Which operators carry a lower bound: 6 electrons in 5 orbitals of the triplet [CH]C=O

The triplet C₂H₂O (SMILES [CH]C=O, with its heavy atoms numbered from the left). It lies in the xy plane. Bond lengths in Å: C1–C2 1.38. We keep 6 electrons in 5 localized ROHF/cc-pVDZ orbitals of the triplet, and freeze the other 16. Filled in the mean field: 1 = σ(C1–C2), 2 = p(O). Half filled: 3 = sp(C1), 4 = pz(C1). Empty: 5 = σ*(C1–C2).

Let a_p and b_p remove an up and a down electron from orbital p, and E_pq = a_p†a_q + b_p†b_q. Then H = Σ h_pq E_pq + ½ Σ (pq|rs) (E_pq E_rs − δ_qr E_ps) is defined by these rounded integrals, with h_pq = h_qp and (pq|rs) = (qp|rs) = (rs|pq). Any others are set to zero. That can drop small repulsion integrals, apart from their mean field, which we add to h. With that and the rounding, this H is only a model of the active space. Energies are in millihartree.
h11 = −3199, h22 = −2351, h33 = −2293, h44 = −2344, h55 = −1953, h12 = −40, h13 = 2, h15 = −54, h23 = 21, h25 = 45, h35 = −61
(11|11) = 756, (11|22) = 303, (11|33) = 478, (11|44) = 491, (11|55) = 669, (22|22) = 753, (22|33) = 222, (22|44) = 273, (22|55) = 324, (33|33) = 598, (33|44) = 469, (33|55) = 467, (44|44) = 492, (44|55) = 471, (55|55) = 651
(12|12) = 4, (13|13) = 42, (14|14) = 54, (15|15) = 140, (24|24) = 5, (25|25) = 17, (34|34) = 33, (35|35) = 34, (45|45) = 26
(11|12) = −16, (11|13) = −37, (11|15) = 6, (11|23) = −5, (11|25) = −40, (11|35) = 28, (22|12) = 16, (22|13) = −5, (22|15) = −46, (22|23) = 10, (22|25) = 63, (22|35) = 26, (33|12) = −17, (33|13) = 40, (33|15) = 88, (33|23) = −14, (33|25) = −27, (33|35) = −17, (44|12) = −15, (44|13) = 6, (44|15) = 74, (44|23) = −7, (44|25) = −20, (44|35) = −10, (55|12) = −10, (55|13) = −35, (55|15) = −7, (55|23) = −5, (55|25) = −35, (55|35) = 17
(12|15) = −16, (12|25) = 2, (12|35) = 3, (13|15) = 25, (13|23) = −4, (13|25) = 2, (13|35) = 12, (14|24) = −5, (14|34) = 17, (14|45) = 26, (15|23) = −3, (15|25) = −5, (15|35) = −29, (23|25) = 3, (24|34) = −3, (24|45) = −3, (34|45) = 8

E₀ is the lowest energy of this finite-basis H for 6 electrons with total spin 1. ⟨H⟩ is linear in the moments γ_pq = ⟨E_pq⟩ and Γ(pq|rs) = ⟨E_pq E_rs⟩ − δ_qr γ_ps, the spin-free one- and two-electron reduced density matrices (RDMs). As H is real, we can take the state to be real, with γ_pq = γ_qp and Γ(pq|rs) = Γ(rs|pq) = Γ(qp|sr). Minimizing ⟨H⟩ over all values of the moments that meet a chosen set of necessary conditions is a semidefinite program, and gives a lower bound (the variational 2-RDM method, or bootstrap).

Our operators are the excitations E_pq, the triplet excitations M_pq = √6 b_p†a_q, the singlet pairs S_pq = b_q a_p + b_p a_q, the triplet pairs T_pq = √6 a_q a_p, the hole pairs S† and T†, and c_p = √2 a_p and c†. The square roots only clear fractions. Averaging a state over all directions of its spin leaves γ and Γ unchanged, so we always do so, for trial states too. Then γ and Γ determine the averages of our operators' products. Normal ordering gives
⟨E_pq†E_rs⟩ = δ_pr γ_qs + Γ(qp|rs)
⟨M_pq†M_rs⟩ = 3δ_pr γ_qs − Γ(qp|rs) − 2Γ(qs|rp)
⟨S_pq†S_rs⟩ = Γ(pr|qs) + Γ(ps|qr)
For holes, add 2δ_pq w_rs + 2δ_rs w_pq − δ_ps w_rq − δ_rq w_ps to each Γ(pq|rs), where w = δ − γ.

The N-representability conditions that we impose are:
- Sum rules, two for the number of electrons and one for the total spin: R = Σ γ_pp − 6, R_pq = Σ_r Γ(pq|rr) − 5γ_pq and V = Σ Γ(pq|qp) + 10 are zero.
- Box bounds: 0 ≤ γ_pp ≤ 2, 0 ≤ Γ(pp|qq) ≤ 4, and any other γ is within ±1 and Γ within ±2.
- ⟨A†A⟩ ≥ 0 for each single operator A above.
- The square O†O has ⟨O†O⟩ ≥ 0 for every real combination O of the operators in a chosen basis, so that their moment matrix ⟨A†B⟩ is positive semidefinite. It has a block for each type of operator, and the constant 1 counts as type E. Complete blocks give the P (S, T), Q (S†, T†) and G (E, M) conditions.

This H is small enough to diagonalize, so we do that first. To make a trial state, we take the main kets of the exact lowest state, and optimize and round their amplitudes. This trial state, which we don't normalize, gives an upper bound. In its kets, pq creates the singlet pair a_p†b_q† + a_q†b_p†, pp creates a_p†b_p†, and a lone p creates a_p†.
ψ = 200|11 22 3 4⟩ − 12|22 55 3 4⟩ − 4|22 45 1 3⟩ + 3|13 22 4 5⟩ − 3|22 33 4 5⟩ − 3|22 55 1 4⟩ − |11 55 3 4⟩ − |12 55 3 4⟩
Its energy is U ≈ −9771.696, and its correlation energy, counted from its first ket, is 10.7. The orbitals hold 1.99, 2.00, 1.00, 1.00 and 0.01 electrons. By the gap we mean U minus the lower bound, and by a gain or loss a rise or fall of the lower bound. We also use E₀ to judge our progress and decide when to stop.

We start with all 111 operators in the basis. The bound is then −9773.053, and the gap is 1.357. Adding the T1 and T2 conditions as well, ⟨O†O + OO†⟩ ≥ 0 for every cubic O, would leave 0.215. The question is which of our operators the bound needs, if we let the gap grow to a limit of about 7.5. Choices are made before rounding, and ties or very near ties are broken arbitrarily. Gains, losses and computed bounds follow from the rounded gaps, so a very small gain or loss shows as zero. Moments, matrix entries, weights and other diagnostics are each rounded from unrounded values, so they can disagree in the last digits, or show as zero when small. Numbers are computed in floating point unless they are called proved. Proved bounds are rounded outwards, and the windows between them come from the printed numbers, as do percentages. By the minimizer we mean the optimal moments, taken near their analytic centre if they aren't unique.

Leaving aside the smallest blocks:
block | operators | gap without it | gap with no other block
E | 26 | 7.84 | 23.99
M | 25 | 4.41 | 109.8
S | 15 | 3.40 | 1560
S† | 15 | 7.40 | 1146
T | 10 | 1.357 | 4684
T† | 10 | 1.371 | 4461

The dual solution is a certificate: it writes ⟨H⟩ as the bound plus nonnegative terms, such as weighted squares. A term's slack is its value in ψ, so the slacks add up to the gap and show where the bound, or ψ, falls short. In a tight certificate, an operator's square can therefore have a large weight only if the operator nearly annihilates ψ. A certificate's split into squares isn't unique, so squares that we quote in different places can come from different splits.

These are some of the certificate's main squares:
weight | operator | slack
339 | M15 − 0.12 M35 + 0.08 M13 + 0.07 M11 + … | 0.39
295 | S15 − 0.21 S35 − 0.11 S25 − 0.06 S55 + … | 0.03
192 | E55 + 0.98 E11 + 0.33 E22 − 2.57 + … | 0.03
102 | E25 + 0.37 E15 + 0.29 E35 + 0.28 E21 + … | 0.05
29 | E15 + 0.77 E33 + 0.47 E21 − 0.45 + … | 0.02
22 | E45 + 0.88 E14 + 0.43 E43 − 0.17 E24 + … | 0.20
11 | S44† + 0.95 S11† − 0.41 S25† − 0.27 S13† + … | 0.003
11 | S55 + 0.59 S33 + 0.4 S44 − 0.3 S35 + … | 0.003
Since M15 puts an electron into the nearly full σ(C1–C2), it nearly annihilates ψ, and its square averages to only 0.025 there.
Since S15 takes an electron from the nearly empty σ*(C1–C2), it nearly annihilates ψ, and its square averages to only 0.0003 there.
The sum E11 + E55 counts the electrons in σ(C1–C2) and σ*(C1–C2) together, and that number fluctuates much less than its parts: its variance is 0.00060 in ψ, against 0.017 for E55 alone.

We first remove the whole of blocks T, T†, c and c†, which leaves a gap of 1.371. We then try removing each operator in turn, and drop E24, E32, E34, E44, M14, M24, M32, M34, M41, M42, M43, M45, M54, S12, S14, S22, S23, S24, S34 and S45, which add little. That leaves a gap of 1.396. From here we remove one operator at a time. Removing an operator is like adding an infinite ε to its diagonal entry in the moment matrix. As ε grows, the bound falls at the rate Z, the operator's diagonal entry in the certificate's Gram matrix. But Z shrinks as other operators take over, at first over the range r = −Z/(dZ/dε). So Zr is a rough guide to the loss. It is usually too low, and far too low if the others can't take over fully. One extra solve gives Z and r for every operator, from the interior-point solver's Hessian on the central path at a barrier weight of gap/200. The first time, we try every removal by solving again. After that we try the four with the least Zr, five at random, and those that lost least when last tried. We take the one that loses least, and the tables show it with a random sample of the others that we tried.

Next we remove these, with the gap after each: S13 → 1.406; E42 → 1.418; E52 → 1.438.

With 58 operators left, the gap is 1.438. We try 10 removals, and show 6.
operator | Z | r | Zr | loss
E43 | 4.9 | 0.0047 | 0.023 | 0.990
M22 | 3.5 | 0.0051 | 0.018 | 0.015
S15 | 218 | 0.0017 | 0.37 | 0.141
S12† | 14 | 0.0011 | 0.015 | 20.16
S23† | 7.6 | 0.0015 | 0.011 | 12.00
S34† | 21 | 0.0013 | 0.027 | 2.57
We remove M22, which flips the spin in p(O).
The new minimizer has Γ(55|55) = 0.0103 (0.0078 in ψ) and Γ(13|51) = 0.007 (0.000 in ψ; coefficient 50 in ⟨H⟩, counting every term with this moment). For A = M55, B = M11, C = M22 and D = M35,
⟨A†A⟩ = 3γ55 − 3Γ(55|55) = 0.00072
⟨A†B⟩ = −Γ(11|55) − 2Γ(15|51) = 0.00005, ⟨B†B⟩ = 3γ11 − 3Γ(11|11) = 0.00056
⟨A†C⟩ = −Γ(22|55) − 2Γ(25|52) = −0.00092, ⟨B†C⟩ = −Γ(11|22) − 2Γ(12|21) = −0.00075, ⟨C†C⟩ = 3γ22 − 3Γ(22|22) = 0.00245
⟨A†D⟩ = −3Γ(35|55) = −0.00243, ⟨B†D⟩ = −Γ(11|35) − 2Γ(13|51) = −0.00089, ⟨C†D⟩ = −Γ(22|35) − 2Γ(23|52) = 0.0001, ⟨D†D⟩ = 3γ55 − 2Γ(33|55) − Γ(35|53) = 0.0166
So O = A + 0.7B + 0.5C + 0.2D has ⟨O†O⟩ = −0.00031, against 0.0084 in ψ.

Next we remove these, with the gap after each: E53 → 1.474; E54 → 1.500; E14 → 1.503.

With 54 operators left, the gap is 1.503. We try 11 removals, and show 9.
operator | Z | r | Zr | loss
1 | 1324 | 0.00058 | 0.77 | 1.046
E12 | 3.8 | 0.0071 | 0.027 | 0.035
M11 | 16 | 0.0028 | 0.045 | 0.048
M15 | 315 | 0.10 | 32 | 3.64
M21 | 36 | 0.010 | 0.36 | 0.315
S25 | 5.7 | 0.0076 | 0.043 | 0.052
S35 | 11 | 0.0072 | 0.079 | 0.569
S12† | 11 | 0.0019 | 0.021 | 20.26
S34† | 22 | 0.0012 | 0.026 | 2.77
We remove E12, which moves an electron from p(O) to σ(C1–C2).

With 53 operators left, the gap is 1.538. We try 12 removals, and show 7.
operator | Z | r | Zr | loss
E33 | 23 | 0.0039 | 0.090 | 5.63
M11 | 15 | 0.0030 | 0.045 | 0.063
M12 | 1.6 | 0.019 | 0.030 | 0.063
M21 | 38 | 0.010 | 0.38 | 0.365
M25 | 65 | 0.015 | 1.0 | 0.548
S12† | 12 | 0.0015 | 0.018 | 20.22
S34† | 22 | 0.0012 | 0.026 | 2.76
We remove M11, which flips the spin in σ(C1–C2).
The new minimizer has Γ(11|12) = 0.0009 (0.0000 in ψ; coefficient −32 in ⟨H⟩). For A = M11 and B = M21,
⟨A†A⟩ = 3γ11 − 3Γ(11|11) = 0
⟨A†B⟩ = −3Γ(11|12) = −0.0027, ⟨B†B⟩ = 3γ11 − 2Γ(11|22) − Γ(12|21) = 0.0016
So O = A + 0.7B has ⟨O†O⟩ = −0.0030, against 0.0044 in ψ.

With 52 operators left, the gap is 1.601. We try 12 removals, and show 6.
operator | Z | r | Zr | loss
E25 | 50 | 0.0065 | 0.33 | 1.93
M12 | 1.8 | 0.021 | 0.038 | 0.058
S25 | 8.5 | 0.0083 | 0.071 | 0.083
S15† | 195 | 0.0018 | 0.35 | 0.479
S23† | 8.7 | 0.0022 | 0.019 | 12.01
S34† | 23 | 0.0011 | 0.025 | 2.81
We remove M12, which moves an electron from p(O) to σ(C1–C2) and flips its spin.
The new minimizer has Γ(12|12) = 0.0021 (0.0006 in ψ; coefficient 4 in ⟨H⟩). For A = M21, B = M12 and C = M35,
⟨A†A⟩ = 3γ11 − 2Γ(11|22) − Γ(12|21) = 0.0012
⟨A†B⟩ = −3Γ(12|12) = −0.0063, ⟨B†B⟩ = 3γ22 − 2Γ(11|22) − Γ(12|21) = 0.028
⟨A†C⟩ = −Γ(12|35) − 2Γ(15|32) = 0.0024, ⟨B†C⟩ = −Γ(12|53) − 2Γ(13|52) = 0.001, ⟨C†C⟩ = 3γ55 − 2Γ(33|55) − Γ(35|53) = 0.011
So O = A + 0.2B − 0.2C has ⟨O†O⟩ = −0.00080, against 0.0011 in ψ.

Next we remove E31, which leaves a gap of 1.740.

With 50 operators left, the gap is 1.740. We try 15 removals, and show 8.
operator | Z | r | Zr | loss
E21 | 39 | 0.0093 | 0.36 | 0.212
E25 | 41 | 0.0071 | 0.29 | 2.11
E41 | 0.19 | 0.51 | 0.10 | 0.116
M13 | 3.5 | 0.024 | 0.084 | 0.147
S11 | 0.071 | 1.2 | 0.085 | 0.153
S23† | 7.7 | 0.0024 | 0.018 | 12.01
S24† | 22 | 0.0019 | 0.042 | 0.737
S34† | 24 | 0.0012 | 0.029 | 3.02
We remove E41, which moves an electron from σ(C1–C2) to pz(C1).
The new minimizer has Γ(45|54) = −0.011 (−0.004 in ψ; coefficient 26 in ⟨H⟩) and Γ(14|45) = −0.062 (−0.037 in ψ; coefficient 52 in ⟨H⟩). For A = E45 and B = E41,
⟨A†A⟩ = γ55 + Γ(45|54) = 0.0004
⟨A†B⟩ = γ15 + Γ(14|45) = −0.069, ⟨B†B⟩ = γ11 + Γ(14|41) = 0.99
So O = A + 0.07B has ⟨O†O⟩ = −0.0044, against 0.0045 in ψ.

Next we remove S25, which leaves a gap of 1.991.

With 48 operators left, the gap is 1.991. We try 13 removals, and show 9.
operator | Z | r | Zr | loss
E13 | 8.5 | 0.012 | 0.10 | 0.201
E43 | 5.1 | 0.0074 | 0.038 | 0.846
M13 | 4.7 | 0.024 | 0.11 | 0.185
M35 | 5.1 | 0.013 | 0.066 | 0.157
M44 | 0.46 | 6.6 | 3.0 | 4.50
S33 | 4.5 | 0.026 | 0.12 | 1.90
S12† | 13 | 0.0049 | 0.064 | 22.09
S23† | 9.1 | 0.0031 | 0.028 | 12.02
S34† | 24 | 0.0013 | 0.031 | 3.61
We remove M35, which moves an electron from σ*(C1–C2) to sp(C1) and flips its spin.
The new minimizer has Γ(55|55) = 0.0104 (0.0078 in ψ) and Γ(35|55) = 0.0026 (0.0004 in ψ; coefficient 34 in ⟨H⟩). For A = M55 and B = M35,
⟨A†A⟩ = 3γ55 − 3Γ(55|55) = 0.0019
⟨A†B⟩ = −3Γ(35|55) = −0.0079, ⟨B†B⟩ = 3γ55 − 2Γ(33|55) − Γ(35|53) = 0.014
So O = A + 0.5B has ⟨O†O⟩ = −0.0025, against 0.0067 in ψ.

With 47 operators left, the gap is 2.148. We try 12 removals, and show 8.
operator | Z | r | Zr | loss
E13 | 4.3 | 0.011 | 0.047 | 0.118
E43 | 4.6 | 0.0065 | 0.030 | 1.01
M13 | 2.9 | 0.019 | 0.055 | 0.083
M51 | 1.3 | 12 | 16 | 6.22
S11 | 0.13 | 1.2 | 0.16 | 0.271
S15 | 152 | 0.0014 | 0.21 | 0.104
S14† | 73 | 0.034 | 2.5 | 3.51
S34† | 27 | 0.0014 | 0.038 | 3.98
We remove M13, which moves an electron from sp(C1) to σ(C1–C2) and flips its spin.
The new minimizer has Γ(13|22) = −0.019 (0.001 in ψ; coefficient −10 in ⟨H⟩). For A = M23, B = M21, C = M13 and D = M51,
⟨A†A⟩ = 3γ33 − 2Γ(22|33) − Γ(23|32) = 0.0027
⟨A†B⟩ = 3γ13 − Γ(12|23) − 2Γ(13|22) = 0.0028, ⟨B†B⟩ = 3γ11 − 2Γ(11|22) − Γ(12|21) = 0.0041
⟨A†C⟩ = −2Γ(12|33) − Γ(13|32) = −0.0058, ⟨B†C⟩ = −3Γ(12|13) = 0.0024, ⟨C†C⟩ = 3γ33 − 2Γ(11|33) − Γ(13|31) = 0.020
⟨A†D⟩ = −2Γ(13|25) − Γ(15|23) = 0.03, ⟨B†D⟩ = −2Γ(11|25) − Γ(12|51) = −0.02, ⟨C†D⟩ = −3Γ(13|15) = 0.07, ⟨D†D⟩ = 3γ11 − 2Γ(11|55) − Γ(15|51) = 5.97
So O = A − 0.7B + 0.4C − 0.01D has ⟨O†O⟩ = −0.0028, against 0.0019 in ψ.

With 46 operators left, the gap is 2.231. We try 13 removals, and show 7.
operator | Z | r | Zr | loss
E22 | 34 | 0.0085 | 0.29 | 1.17
E43 | 4.4 | 0.0068 | 0.030 | 1.01
M25 | 84 | 0.031 | 2.6 | 1.24
S15 | 141 | 0.0016 | 0.23 | 0.106
S35 | 6.5 | 0.0077 | 0.050 | 0.412
S23† | 7.7 | 0.0039 | 0.030 | 12.72
S34† | 30 | 0.0016 | 0.048 | 49.3
We remove S15, which takes a singlet pair from σ(C1–C2) and σ*(C1–C2).
The new minimizer has Γ(35|35) = −0.0024 (0.0000 in ψ; coefficient 34 in ⟨H⟩) and Γ(11|55) = 0.0003 (0.0019 in ψ). For A = S15, B = S55, C = S33 and D = S11,
⟨A†A⟩ = Γ(11|55) + Γ(15|51) = 0
⟨A†B⟩ = 2Γ(15|55) = 0.00040, ⟨B†B⟩ = 2Γ(55|55) = 0.0208
⟨A†C⟩ = 2Γ(13|53) = −0.0005, ⟨B†C⟩ = 2Γ(35|35) = −0.0047, ⟨C†C⟩ = 2Γ(33|33) = 0.0066
⟨A†D⟩ = 2Γ(11|15) = −0.023, ⟨B†D⟩ = 2Γ(15|15) = −0.252, ⟨C†D⟩ = 2Γ(13|13) = −0.004, ⟨D†D⟩ = 2Γ(11|11) = 3.98
So O = A + 0.6B + 0.4C + 0.04D has ⟨O†O⟩ = −0.0013, against 0.0013 in ψ.

With 45 operators left, the gap is 2.337. We try 13 removals, and show 7.
operator | Z | r | Zr | loss
E13 | 4.4 | 0.018 | 0.079 | 10.84
E21 | 40 | 0.011 | 0.44 | 0.247
E45 | 28 | 0.0021 | 0.059 | 1.05
S11 | 0.10 | 1.2 | 0.12 | 0.213
S12† | 14 | 0.0035 | 0.049 | 22.35
S23† | 8.0 | 0.0035 | 0.028 | 12.72
S35† | 0.14 | 0.89 | 0.12 | 0.99
We remove S11, which takes a singlet pair from σ(C1–C2).
The new minimizer has Γ(35|35) = −0.0058 (0.000 in ψ; coefficient 34 in ⟨H⟩), Γ(45|45) = −0.0064 (0.000 in ψ; coefficient 26 in ⟨H⟩), Γ(11|11) = 1.99, Γ(13|13) = −0.002, Γ(14|14) = −0.002, Γ(15|15) = −0.129, Γ(33|33) = 0.004, Γ(34|34) = 0.0020, Γ(44|44) = 0.007 and Γ(55|55) = 0.0107. For O = S55 + 0.6 S33 + 0.5 S44 + 0.07 S11,
⟨O†O⟩ = 2Γ(55|55) + 0.72Γ(33|33) + 0.5Γ(44|44) + 0.0098Γ(11|11) + 2.4Γ(35|35) + 2Γ(45|45) + 0.28Γ(15|15) + 1.2Γ(34|34) + 0.168Γ(13|13) + 0.14Γ(14|14) = 0.0473 (diagonal) − 0.0611 (cross terms) = −0.0138, against 0.0019 in ψ.

With 44 operators left, the gap is 2.550. We try 13 removals, and show 7.
operator | Z | r | Zr | loss
E21 | 39 | 0.011 | 0.43 | 0.254
E25 | 43 | 0.0089 | 0.38 | 2.32
E35 | 47 | 0.0054 | 0.25 | 6.62
E43 | 3.7 | 0.010 | 0.037 | 1.06
M33 | 0.11 | 11 | 1.2 | 1.85
S35 | 4.4 | 0.0091 | 0.040 | 0.443
S45† | 0.37 | 0.59 | 0.22 | 0.303
We remove E21, which moves an electron from σ(C1–C2) to p(O). That makes E22 matter more: its loss rises from 1.17 to 8.72.
The new minimizer has γ15 = −0.012 (−0.005 in ψ; coefficient −108 in ⟨H⟩). For A = E21 and B = E25,
⟨A†A⟩ = γ11 + Γ(12|21) = 0.0004
⟨A†B⟩ = γ15 + Γ(12|25) = −0.0043, ⟨B†B⟩ = γ55 + Γ(25|52) = 0.004
So O = A + 0.7B has ⟨O†O⟩ = −0.0037, against 0.00020 in ψ.

With 43 operators left, the gap is 2.804. We try 12 removals, and show 5.
operator | Z | r | Zr | loss
E23 | 18 | 0.0070 | 0.13 | 1.65
E25 | 14 | 0.0042 | 0.059 | 3.18
M52 | 0.042 | 6.0 | 0.25 | 0.50
S33† | 31 | 0.043 | 1.3 | 85.4
S45† | 0.42 | 0.60 | 0.25 | 0.36
We remove S45†, which puts a singlet pair into pz(C1) and σ*(C1–C2). That makes E22 matter more: its loss rises from 8.72 to 23.15.
The new minimizer has Γ(14|45) = −0.08 (−0.04 in ψ; coefficient 52 in ⟨H⟩) and Γ(14|41) = −0.999 (−0.995 in ψ; coefficient 54 in ⟨H⟩). For A = S14† and B = S45†,
⟨A†A⟩ = 2 − γ11 − γ44 + Γ(11|44) + Γ(14|41) = 0
⟨A†B⟩ = −γ15 + Γ(14|45) + Γ(15|44) = −0.078, ⟨B†B⟩ = 2 − γ44 − γ55 + Γ(44|55) + Γ(45|54) = 0.99
So O = A + 0.1B has ⟨O†O⟩ = −0.0057, against 0.0076 in ψ.

Next we remove S35, which leaves a gap of 3.62.

With 41 operators left, the gap is 3.62. We try 12 removals, and show 6.
operator | Z | r | Zr | loss
E43 | 3.0 | 0.021 | 0.063 | 20.11
M21 | 21 | 0.014 | 0.29 | 0.48
M52 | 0.042 | 6.0 | 0.25 | 0.46
S14† | 45 | 0.0013 | 0.059 | 49.4
S24† | 22 | 0.0017 | 0.037 | 0.86
S34† | 32 | 0.0020 | 0.064 | 49.4
We remove M52, which moves an electron from p(O) to σ*(C1–C2) and flips its spin. That makes S55† matter more: its loss rises from 0.76 to 34.2.
The new minimizer has Γ(25|25) = −0.06 (−0.01 in ψ; coefficient 17 in ⟨H⟩) and Γ(24|45) = 0.04 (0.00 in ψ; coefficient −6 in ⟨H⟩). For A = M25, B = M44, C = M52 and D = M51,
⟨A†A⟩ = 3γ55 − 2Γ(22|55) − Γ(25|52) = 0.0073
⟨A†B⟩ = −2Γ(24|45) − Γ(25|44) = −0.085, ⟨B†B⟩ = 3γ44 − 3Γ(44|44) = 2.97
⟨A†C⟩ = −3Γ(25|25) = 0.169, ⟨B†C⟩ = −2Γ(24|45) − Γ(25|44) = −0.09, ⟨C†C⟩ = 3γ22 − 2Γ(22|55) − Γ(25|52) = 5.96
⟨A†D⟩ = −3Γ(15|25) = −0.133, ⟨B†D⟩ = −2Γ(14|45) − Γ(15|44) = 0.16, ⟨C†D⟩ = 3γ12 − 2Γ(12|55) − Γ(15|52) = 0.00, ⟨D†D⟩ = 3γ11 − 2Γ(11|55) − Γ(15|51) = 5.96
So O = A + 0.03B − 0.03C + 0.02D has ⟨O†O⟩ = −0.0025, against 0.0079 in ψ.

With 40 operators left, the gap is 4.08. We try 10 removals, and show 8.
operator | Z | r | Zr | loss
E43 | 3.2 | 0.019 | 0.061 | 20.19
M21 | 25 | 0.018 | 0.45 | 0.69
M23 | 6.6 | 0.018 | 0.12 | 0.86
M55 | 42 | 0.017 | 0.71 | 0.63
S14† | 47 | 0.0013 | 0.061 | 49.4
S24† | 25 | 0.0017 | 0.043 | 0.99
S33† | 34 | 0.042 | 1.4 | 85.7
S55† | 0.29 | 4.4 | 1.3 | 34.2
We remove M55, which flips the spin in σ*(C1–C2). That makes E51 matter more: its loss rises from 1.29 to 2.18.
The new minimizer has Γ(25|55) = 0.010 (0.000 in ψ; coefficient −70 in ⟨H⟩), Γ(55|55) = 0.014 (0.008 in ψ), γ55 = 0.014, Γ(22|55) = 0.020 and Γ(25|52) = −0.007. For O = M55 + 0.9 M25,
⟨O†O⟩ = [3γ55 − 3Γ(55|55)] + 0.81[3γ55 − 2Γ(22|55) − Γ(25|52)] − 5.4Γ(25|55) = 0.000 + 0.007 − 0.054 = −0.047, against 0.0048 in ψ.

Next we remove M21, which leaves a gap of 5.14.

With 38 operators left, the gap is 5.14. We try 16 removals, and show 6.
operator | Z | r | Zr | loss
E11 | 166 | 0.022 | 3.7 | 24.9
E23 | 18 | 0.0083 | 0.15 | 13.45
E33 | 7.7 | 0.0082 | 0.063 | 19.48
M23 | 3.8 | 0.020 | 0.076 | 0.62
S14† | 51 | 0.0015 | 0.077 | 69.8
S24† | 31 | 0.0017 | 0.053 | 20.81
We remove M23, which moves an electron from sp(C1) to p(O) and flips its spin.

With 37 operators left, the gap is 5.76. We try 15 removals, and show 8.
operator | Z | r | Zr | loss
E43 | 4.2 | 0.014 | 0.059 | 20.20
E51 | 1.5 | 1.2 | 1.8 | 3.10
M25 | 77 | 0.042 | 3.2 | 174.7
M33 | 0.092 | 5.6 | 0.52 | 1.17
S33 | 9.5 | 0.060 | 0.57 | 4.65
S44 | 5.2 | 0.068 | 0.35 | 2.74
S24† | 32 | 0.0018 | 0.058 | 32.0
S34† | 38 | 0.0021 | 0.080 | 61.5
We remove M33, which flips the spin in sp(C1).

Every removal that we try now would take the gap past our limit, so we stop. A check of all the removals shows that the cheapest, of M31, would raise it to 8.58. We end with these 36 operators, for which the bound is −9778.63 and the gap is 6.93:
Block E: 1, E11, E13, E15, E22, E23, E25, E33, E35, E43, E45, E51, E55
Block M: M15, M25, M31, M44, M51, M53
Block S: S33, S44, S55
Block S†: all but S45†

Losses don't add. Two operators that can stand in for each other lose more together than the sum, and two that need each other lose less. We try a random 40 of the 394 pairs that share an orbital or a block. These are the three that lose most relative to the sum, the two that lose least, and three more at random:
A | B | without A | without B | without both
1 | E33 | 6.45 | 94.6 | 105.1
E25 | S25† | 182.4 | 259.5 | 850
E35 | S23† | 86.9 | 51.9 | 245.1
E51 | M31 | 3.12 | 1.65 | 23.3
S33 | S44 | 4.00 | 2.26 | 4.86
S11† | S25† | 288.1 | 259.5 | 472
S12† | S23† | 238.4 | 51.9 | 290.3
S13† | S35† | 155.0 | 90.4 | 199.1

For a proof in whole numbers, we take the conditions that we chose, and leave out operators or split blocks wherever that loses little. We then search for whole numbers near their sum-of-squares certificate for 40⟨H⟩, by lattice reduction and simulated annealing, having found nothing good enough for 4⟨H⟩, 10⟨H⟩ or 20⟨H⟩. Each Gram matrix Z below is given by its lower triangle. It is positive semidefinite, since in Gaussian elimination every pivot is positive, and so Σ Z_AB ⟨A†B⟩ ≥ 0.

1: 56899
E55: −17614 7684
E11: −15200 7058 6858
E15: 10991 −2307 −1706 5786
E22: −12228 1800 695 −3998 5230
E35: −4349 1100 731 −1066 1599 4251
E23: −1198 −94 −40 −240 602 2792 2493
E25: 1096 −660 −220 −1840 −188 −54 263 2084
E33: −1882 −118 81 542 312 −230 128 −340 1099
E13: 880 −865 −839 174 259 −56 120 −40 281 221
E51: 1034 −223 −180 545 −362 −267 −169 −203 58 19 61
Pivots: 56899, 2231, 317, 3107, 17, 2014, 223, 135, 0.23, 4.6, 0.17

E45: 4004
E43: 288 189
Pivots: 4004, 168

M15: 9956
M25: 1640 4141
M51: −681 −41 48
M44: −561 60 41 38
M31: −285 31 21 19 10
M53: 253 0 −18 −16 −8 7
Pivots: 9956, 3871, 0.11, 0.11, 0.22, 0.07

S33: 465
S44: 330 291
S55: 306 227 205
Pivots: 465, 57, 1.9

S15†: 12721
S25†: 3280 5701
S22†: 40 1724 5437
S13†: 847 120 0 4433
S12†: −640 80 520 0 3124
S33†: 256 −1396 0 889 −80 2011
S44†: 520 −60 50 340 −100 0 1695
S11†: −157 −320 40 −91 −120 420 540 1273
S23†: 120 −143 −21 −280 0 −264 −60 0 471
S35†: −112 54 60 480 111 −17 160 63 0 80
S55†: −95 0 170 −67 −60 34 33 106 0 −2 17
Pivots: 12721, 4855, 4832, 4374, 3040, 1349, 1626, 959, 380, 0.16, 0.07

S14†: 5124
S34†: 718 4095
S24†: −200 −120 3164
Pivots: 5124, 3994, 3154

Single squares, with |O|² = O†O: 1712|M55|²
Sum rules: −38121 R + 7198 R11 − 800 R12 − 918 R13 + 4880 R15 + 438 R22 − 320 R23 − 1480 R25 + 7347 R33 − 832 R35 + 7318 R44 + 11503 R55 − 1482 V
Subtract the averages of all these from 40⟨H⟩. For example, these coefficients of 40⟨H⟩ split as follows:
Γ(12|21): 160 = 3124 (S†) − 2964 (sum rules)
Γ(13|31): 1680 = 221 (E) − 10 (M) + 4433 (S†) − 2964 (sum rules)
Γ(14|41): 2160 = 5124 (S†) − 2964 (sum rules)
Γ(14|45): 2080 = 2080 (M)
Γ(15|15): 5600 = 1090 (E) + 4086 (M) + 424 (S†)
Γ(15|22): −3680 = −8720 (E) + 160 (S†) + 4880 (sum rules)
Γ(15|35): −2320 = −534 (E) − 1518 (M) − 268 (S†)
Γ(24|42): 200 = 3164 (S†) − 2964 (sum rules)
Γ(34|43): 1320 = 189 (E) + 4095 (S†) − 2964 (sum rules)
The remainder is −390363 − 48γ11 − 295γ22 + 78γ55 − 30Γ(11|22) + 1230Γ(11|55) + 44Γ(33|33) + 146Γ(44|44) + 19Γ(44|55) + 7Γ(55|55), which by the box bounds is at least −391169.
So E₀ ≥ −391169/40. The computed bound was −9778.63, so this shorter proof gives up 0.60.

With the trial state, we have proved −9779.23 ≤ E₀ ≤ −9771.69, a window of 7.54, or 70% of ψ's correlation energy. Our earlier diagonalization gave E₀ ≈ −9771.88, so the lower bound is off by 7.35 and the upper by 0.19.